Lowest energy at 2 flux quanta per cell in a rectangular lattice with plane group pg

A spinless charge in the infinite plane has H = (−i∇ − A)² + V, with

V = −0.3 C₁ − 0.2 C₂ + 0.2 C₃
C₁ = cos x
C₂ = sin x sin y
C₃ = sin 2y

The coordinates are the phases bᵢ·r of the cell's reciprocal basis, so ∇² = ∂x² + 0.75∂y², with energies in units of ħ²b₁²/2m. Reciprocal vectors G = (h, j) have integer entries, and |G|² = h² + 0.75j². Lengths are in units of 1/b₁. The field B = curl A is uniform, and B times the cell's area is 2π × 2. Bound the bottom E₀ of the spectrum.

Bounds are rounded outwards (lower ones down, upper ones up) unless marked ≈, and the factors exp(−X/2) and √(1 − exp(−X)) below are rounded up. Percentages come from the printed numbers.

The cell's area is 4π²/√0.75, so B ≈ 0.27566445, and without V the Landau levels are (2n + 1)B. Term by term V ≥ −(0.3×1 + 0.2×1 + 0.2×1) = −0.7, and subdividing the cell proves V ≥ v = −0.534. Hence E₀ ≥ B + v ≥ −0.259. By the diamagnetic inequality, E₀ is also at least its value with no field, which plane waves put above −0.056. To mix the two, let K = (−i∇ − A)² ≥ B and write H = 0.7K + (0.3K + V). The bracket is at least the bottom of −0.3∇² + V, which plane waves put above −0.149. So E₀ ≥ 0.7B − 0.149 ≥ 0.043, better than either.

Let P project on the lowest Landau level. It turns a wave exp(iG·r) into exp(−X/2) times a unitary, with X = |G|²/2B. These are the waves of V and V²:

wave | G² | sum of coefficients' sizes ≤ | X | exp(−X/2) ≤
C₁ | 1 | 1 | 1.814 | 0.404
C₂ | 1.75 | 1 | 3.17 | 0.205
C₃ | 3 | 1 | 5.44 | 0.066
C₄ = sin x cos y | 1.75 | 1 | 3.17 | 0.205
C₅ = cos 2y | 3 | 1 | 5.44 | 0.066
C₆ = cos 2x | 4 | 1 | 7.26 | 0.027
C₇ = cos x sin 2y | 4 | 1 | 7.26 | 0.027
C₈ = sin 2x sin y | 4.75 | 1 | 8.62 | 0.014
C₉ = cos 2x cos 2y | 7 | 1 | 12.7 | 0.002
C₁₀ = sin x cos 3y | 7.75 | 1 | 14.1 | 0.001
C₁₁ = cos 4y | 12 | 1 | 21.8 | 0.001

So ‖PVP‖ ≤ 0.3×0.404 + 0.2×0.205 + 0.2×0.066 = 0.1754. Each wave leaks out of the level with amplitude √(1 − exp(−X)), so the squared coupling to higher levels is at most (0.3×0.915 + 0.2×0.979 + 0.2×0.998)² ≤ 0.4488. It's also at most ‖PV²P‖, and
V² = 0.075 − 0.04 C₄ − 0.01 C₅ + 0.035 C₆ − 0.12 C₇ + 0.06 C₈ + 0.01 C₉ + 0.04 C₁₀ − 0.02 C₁₁
makes that at most 0.075 + 0.04×0.205 + 0.01×0.066 + 0.035×0.027 + 0.12×0.027 + 0.06×0.014 + 0.01×0.002 + 0.04×0.001 + 0.02×0.001 ≤ 0.0890. The two blocks of H are at least B − 0.1754 ≥ 0.1002 and 3B + v ≥ 0.2929. The 2×2 matrix with that diagonal and squared coupling 0.089 gives E₀ ≥ −0.117, which is no improvement. From above, the level's Gaussian state damps each wave by exp(−X). Centred at (0, 2/3)π, where C₁ ≈ 1.00, C₂ ≈ 0 and C₃ ≈ −0.87, it gives E₀ ≤ 0.227.

The unitaries for (1, 0) and (0, 1) commute up to exp(±2πi × 1/2), so they reduce to 2×2 clock and shift matrices, times phases exp(iθ₁) and exp(iθ₂). Now let P keep N levels. At each θ, Ritz's method gives an upper bound. Any E < (2N + 1)B + v is a lower one if no eigenvalue falls below it on subtracting [PV²P − (PVP)²]/[(2N + 1)B + v − E] (Schur). The best state's energy is stationary in θ, so a grid of half-spacing δ misses it by at most ½Σ|V(G)|(|h| + |j|)²δ² ≈ 0.950δ², an allowance that the lower bounds include.

N | (2N + 1)B + v | E₀ ≥ | E₀ ≤ | width/(B − E₀) | allowance for θ | time
1 | 0.29 | −0.042 | 0.138 | 110% | 0.00080 | 0.3 s
2 | 0.84 | 0.068 | 0.137 | 42% | 0.00080 | 0.2 s
4 | 1.95 | 0.104 | 0.126 | 13% | 8.9×10⁻⁵ | 0.3 s
8 | 4.15 | 0.1110 | 0.1128 | 1.1% | 9.9×10⁻⁶ | 0.5 s
32 | 17.38 | 0.1112818 | 0.1112918 | 0.0061% | 9.9×10⁻⁶ | 2.1 s

So 0.1112818 ≤ E₀ ≤ 0.1112918, and the lattice lowers the energy by between 0.1643726 and 0.1643827. The lowest level's upper bound alone finds 84% of the proved 0.1643726. At other fields:

flux quanta | B | E₀ | B − E₀
0 | 0 | [−0.056, −0.055] | [0.055, 0.056]
1 | 0.1378 | [0.029, 0.033] | [0.104, 0.109]
2 | 0.27566445 | [0.1112818, 0.1112918] | [0.1643726, 0.1643827]
4 | 0.5513 | [0.328, 0.330] | [0.221, 0.224]